Casimir inequalities for a spin-(5/2, ½, 1) Heisenberg strip with three sites, one triangle and one hexagon per cell

Each cell n ∈ ℤ has spins aₙ, bₙ and cₙ of lengths 5/2, ½ and 1 (ħ = 1), and

H = Σₙ [aₙ·bₙ + aₙ·aₙ₊₁ + aₙ·bₙ₊₁ + bₙ·cₙ₊₁ + cₙ·aₙ₊₂].

Bound the ground-state energy per cell, e, in exact rationals by adding angular momenta.

Bounds are rounded outwards (lower ones down, upper ones up), but a fraction's decimal after ≈ is rounded to the nearest. The gap and percentages come from the printed bounds.

Averaged over n, let x = ⟨aₙ·bₙ⟩, y = ⟨aₙ·aₙ₊₁⟩, z = ⟨aₙ·bₙ₊₁⟩, u = ⟨bₙ·cₙ₊₁⟩ and v = ⟨cₙ·aₙ₊₂⟩, so that e = x + y + z + u + v. A block here is two groups of spins, with one coupling inside each and one between them. The pairs in a group of total length A add up to [A(A + 1) − Σs(s + 1)]/2, and groups of lengths A ≥ B have a scalar product in [−B(A + 1), AB]. A block's lowest level is a linear inequality on the means, and a linear program combines these.

Single bonds give x ≥ −7/4, y ≥ −35/4, z ≥ −7/4, u ≥ −1 and v ≥ −7/2, so e ≥ −7/4 − 35/4 − 7/4 − 1 − 7/2 = −67/4 = −16.75.

Blocks of three spins:
- With a₁ + a₂ of length 0, 1, 2, 3, 4 or 5, 4 b₂·(a₁ + a₂) + a₁·a₂ is at least −35/4, −47/4, −47/4, −43/4, −35/4 or −23/4, so 4x + y + 4z ≥ −47/4 (the last optimum had −91/4).
- a₂·(a₁ + a₃) ≥ −5/2×(5 + 1), so y ≥ −15/2 (was −35/4).
- c₂·(b₁ + a₄) ≥ −1×(3 + 1), so u + v ≥ −4 (was −9/2).
Then e = (1/4)(4x + y + 4z) + (3/4)y + (u + v) ≥ −47/16 − 45/8 − 4 = −201/16 = −12.5625. An optimal point is x = −7/4, y = −15/2, z = 11/16, u = −1/2, v = −7/2.

Blocks of four spins:
- a₃·(c₁ + a₂ + a₄) ≥ −5/2×(6 + 1), so 2y + v ≥ −35/2 (was −37/2).
Then e = (1/4)(4x + y + 4z) + (3/8)(2y + v) + (3/8)u + (5/8)(u + v) ≥ −47/16 − 105/16 − 3/8 − 5/2 = −99/8 = −12.375. An optimal point is x = 1/8, y = −29/4, z = −5/4, u = −1, v = −3. Such blocks of five or six gain nothing in x, y, z, u and v alone.

Bring in the uncoupled p = ⟨bₙ·aₙ₊₁⟩, q = ⟨bₙ·bₙ₊₁⟩, r = ⟨aₙ·aₙ₊₂⟩ and t = ⟨aₙ·bₙ₊₂⟩, which must cancel in the end:
- With a₁ + b₂ + a₃ + b₃ of length 0, 1, 2, 3, 4, 5 or 6, 2 a₂·(a₁ + b₂ + a₃ + b₃) + a₁·b₂ + a₁·a₃ + a₁·b₃ + b₂·a₃ + b₂·b₃ + a₃·b₃ is at least −19/2, −31/2, −41/2, −47/2, −49/2, −49/2 or −47/2, so 3x + 4y + 3z + p + q + r + t ≥ −49/2.
- With a₁ + b₂ and a₃ + b₃ of lengths (2, 2), (2, 3), (3, 2) or (3, 3), −3 (a₁ + b₂)·(a₃ + b₃) + 2 a₁·b₂ + 3 a₃·b₃ is at least −12 − 7/2 − 21/4 = −83/4, −18 − 7/2 + 15/4 = −71/4, −18 + 5/2 − 21/4 = −83/4 or −27 + 5/2 + 15/4 = −83/4, so 3x + 2z − 3p − 3q − 3r − 3t ≥ −83/4.
- With a₁ + b₂ and a₃ + b₃ of lengths (2, 2), (2, 3), (3, 2) or (3, 3), −3 (a₁ + b₂)·(a₃ + b₃) + 3 a₁·b₂ + 2 a₃·b₃ is at least −12 − 21/4 − 7/2 = −83/4, −18 − 21/4 + 5/2 = −83/4, −18 + 15/4 − 7/2 = −71/4 or −27 + 15/4 + 5/2 = −83/4, so 2x + 3z − 3p − 3q − 3r − 3t ≥ −83/4.
Then e = (1/73)(4x + y + 4z) + (18/73)(3x + 4y + 3z + p + q + r + t) + (3/73)(3x + 2z − 3p − 3q − 3r − 3t) + (3/73)(2x + 3z − 3p − 3q − 3r − 3t) + (u + v) ≥ −47/292 − 441/73 − 249/292 − 249/292 − 4 = −3477/292 ≈ −11.9075. An optimal point is x = −187/292, y = −1935/292, z = −187/292, u = −1/2, v = −7/2, p = 1229/1460, q = −23/292, r = 5601/1460, t = 5/4.

All two-group blocks of up to six among nine consecutive spins (ordered a₁, b₁, c₁, a₂, …), with 24 unknowns, give e ≥ −11.6067 from 23 inequalities, a separate certificate that is not printed. The uncoupled p, q, r and t were picked with hindsight, by trying subsets of the means in this program's certificate.

From above, take products of blocks in which two groups at full length are coupled to their least total spin. The projection theorem gives the moments, and a bond between blocks has their product. Periods of 1, 2 and 3 cells were searched.
- Single spins, repeated every two cells: point a₁, b₂, c₂ up and b₁, c₁, a₂ down. Then x = −5/4, y = −25/4, z = 5/4, u = −1/2 and v = −5/2, so e ≤ −37/4 = −9.25.
- Pairs: nothing lower was found.
- Up to five spins, repeated every two cells: couple a₁ + c₂ (spin 7/2) with b₁ to total spin 3, pointing up, so that ⟨a₁·b₁⟩ = −45/28, ⟨b₁·c₂⟩ = −9/14, ⟨aᶻ₁⟩ = 135/56, ⟨cᶻ₂⟩ = 27/28 and ⟨bᶻ₁⟩ = −3/8; likewise a₂ + c₃ with b₂, pointing down. Then x = −45/28, y = −18225/3136, z = 405/448, u = −9/14 and v = −3645/1568, so e ≤ −531/56 ≈ −9.4821.

Numerically, locally translation-invariant density matrices on 7 spins certify e ≥ −11.847 (3 s for the best cluster tried), and a matrix-product state of bond dimension 32 certifies e ≤ −10.753 (3 s). The gap between the rational bounds −11.6067 (from all two-group blocks) and −531/56 is 2.12, about 20% of |e| ≈ 10.753.

The matrix-product state has x = −1.2750, y = −6.7251, z = 0.8985, u = −0.7356, v = −2.9160, p = 1.0695, q = −0.1802, r = 5.3105 and t = −0.7617 (uncertified). Its excess over −3477/292, which includes its own error, is the sum of each inequality's slack times its multiplier:

inequality | slack | multiplier | product
4x + y + 4z ≥ −47/4 | 3.5189 | 1/73 | 0.0482
3x + 4y + 3z + p + q + r + t ≥ −49/2 | 1.9082 | 18/73 | 0.4705
3x + 2z − 3p − 3q − 3r − 3t ≥ −83/4 | 2.4077 | 3/73 | 0.0989
2x + 3z − 3p − 3q − 3r − 3t ≥ −83/4 | 4.5812 | 3/73 | 0.1883
u + v ≥ −4 | 0.3484 | 1 | 0.3484

These products, from the rounded means, add up to 1.1543.

With coupling J on the v bonds, e = x + y + z + u + Jv. Leaving out the uncoupled pairs, the inequalities above give:

J | optimal x, y, z, u, v | e ≥
0 to 3/8 | −5/4, −15/2, 3/16, −1, −5/2 | −153/16 − (5/2)J
3/8 to 11/8 | −5/4, −29/4, 1/8, −1, −3 | −75/8 − 3J
11/8 to 4 | −5/4, −7, 1/16, −1/2, −7/2 | −139/16 − (7/2)J